The vertical singlet–triplet gap of proflavine, by partitioning

Proflavine, C₁₃H₁₁N₃, has the SMILES Nc1ccc2cc3ccc(N)cc3nc2c1, whose order numbers its heavy atoms. It is held planar, with these (y, z) in Å and their images under y → −y: N1 (4.80, 1.27), C2 (3.60, 0.58), C3 (3.64, −0.85), C4 (2.49, −1.58), C5 (1.21, −0.94), C6 (0, −1.64), C12 (−2.38, 1.23), C13 (−1.16, 0.51), N14 (0, 1.19), H on N1 (4.81, 2.28), H on N1 (5.68, 0.79). The other hydrogens lie on the outer bisectors, with C–H = 1.09 Å. Ĥ is the Coulomb Hamiltonian of 18 π electrons (92 more are frozen) in 11 orbitals: π₁² π₂² π₃² π₄² π₅² π₆² π₇² π₈² π₉² of Hartree–Fock (RHF) in 6-31G, and the lowest 2 of the 7 virtual π combinations closest to the STO-3G space. Its rounded integrals define a finite-basis problem, not the continuum one. Energies are in mEh, with totals counted from E(RHF) = −661.806 Eh. The Fock levels are π₁ −563, π₂ −530, π₃ −496 (23% each on N1 and N11), π₄ −433 (20% each on N1 and N11), π₅ −428 (23% on N14), π₆ −353 (17% on C6), π₇ −337 (17% each on C12 and C16), π₈ −268 (17% each on C5 and C7), π₉ −254, π₁₀ 128 (25% on C6) and π₁₁ 208 (20% each on C13 and C15). Percentages are uncertified weights of orbitals on atoms and, below, of vectors in excitations i → a of the RHF determinant (only the largest are listed). The active orbitals are then relaxed to minimize the mean energy of the two states below (CASSCF), and keep their names.

Bound G = E(triplet) − E(singlet) between the lowest states of each spin in these orbitals (labels in C₂v), from growing sets of perturbatively selected configurations. Bounds are rounded outwards. Widths are taken from the printed bounds; other table entries, intermediate steps and diagnostics use unrounded values.

As an exception, the bounds on G come from the printed bounds on the two energies. The Ritz bound U is rounded up.

Each set starts from the heaviest configuration in its spin's lowest state, as found by an untimed diagonalization. The kept configurations give a Ritz bound U, with residual r. Replacing Ĥ's block among the others by anything smaller gives a lower bound, as a small Schur complement. Two choices are a flat floor q, and a scaled diagonal U + κ(D − U), with D each configuration's mean energy. The best q and κ are found from that whole block, and proved by Cholesky factorizations. For small r, the scaled bound is usually about U − e₂/κ, where e₂ = Σr²/(D − U) is the second-order correction.

The singlet (620 ¹A₁ states) starts from RHF's occupations. Its largest second-order terms are 4.72 (π₈ π₉ → π₁₀ π₁₁), 3.85 (π₉² → π₁₀²) and 2.92 (π₅ π₉ → π₁₀²). With a residual norm of 157.23 and q = 163, the flat bound is 83.74 − √(79.26² + 157.23²) ≈ −92.4.
kept | ms | U | ‖r‖ | q | flat bound | e₂ | κ | scaled bound | state that limits κ
1 | 79 | 4.5 | 157 | 163 | −92.4 | 38.6 | 0.47 | −62.1 | 16% π₉ → π₁₀
5 | 77 | −7.0 | 135 | 172 | −79.8 | 25.7 | 0.55 | −49.2 | 16% π₆ → π₁₀
17 | 76 | −18.6 | 104 | 259 | −53.6 | 13.3 | 0.59 | −40.3 | 3.4% π₈ → π₁₁
52 | 78 | −29.0 | 58.0 | 270 | −41.2 | 3.17 | 0.61 | −34.5 | 4.7% π₆ π₈² π₉ → π₁₀² π₁₁²
128 | 95 | −31.6 | 32.3 | 528 | −33.7 | 0.803 | 0.64 | −33.0 | 4.2% π₂ π₆ π₈ π₉ → π₁₀² π₁₁²
279 | 170 | −32.32 | 14.7 | 691 | −32.65 | 0.138 | 0.67 | −32.55 | 6.3% π₂ π₄ π₆ π₉ → π₁₀² π₁₁²
With 128 kept, the scaled bound is 0.52 under the uncertified −32.480, and the flat one 1.2. Plain U − e₂ is no bound: with 17 kept it gives −31.9, above that −32.480.

The triplet (735 ³A₁ states) starts from π₉ → π₁₀. Its largest second-order terms are 13.2 (π₅ → π₁₀), 6.56 (π₆ → π₁₀) and 4.68 (π₆ π₉ → π₁₀²). With a residual norm of 148.38 and q = 183, the flat bound is 160.96 − √(22.04² + 148.38²) ≈ 10.9.
kept | ms | U | ‖r‖ | q | flat bound | e₂ | κ | scaled bound | state that limits κ
1 | 120 | 139.0 | 148 | 183 | 10.9 | 56.7 | 0.26 | 40.1 | 57% π₈ → π₁₁
7 | 120 | 111.7 | 125 | 189 | 19.2 | 23.8 | 0.38 | 60.1 | 64% π₈ → π₁₁
18 | 120 | 100.6 | 102 | 262 | 50.1 | 13.2 | 0.54 | 77.0 | 49% π₇ → π₁₁
60 | 120 | 92.5 | 70.6 | 270 | 65.5 | 5.53 | 0.60 | 83.0 | 46% π₇ → π₁₁
147 | 140 | 87.9 | 38.9 | 283 | 79.0 | 1.42 | 0.63 | 85.4 | 4.5% π₂ π₆ π₈ π₉ → π₁₀² π₁₁²
332 | 260 | 86.34 | 11.8 | 590 | 86.04 | 0.106 | 0.66 | 86.16 | 8.4% π₂ π₆ π₈ π₉ → π₁₀² π₁₁²
With 147 kept, the scaled bound is 0.81 under the uncertified 86.214, and the flat one 7.2. Plain U − e₂ is no bound: with 7 kept it gives 87.9, above that 86.214. Ignoring the signs outside the kept 147, as Gershgorin's discs do, would cut κ from 0.63 to −0.66.

Factorizations show that no other symmetry of either spin in this space falls below its bound. Row by row, with the better lower bound, G lies in [35.6, 201.1], [67.1, 160.9], [95.6, 140.9], [112.0, 127.0], [117.0, 120.9] and [118.48, 118.89]. The last is [3.224, 3.236] eV, with a width of 0.35% of the uncertified |G| = 118.7 mEh. In this space the singlet is lower, as row 1 is the first to show.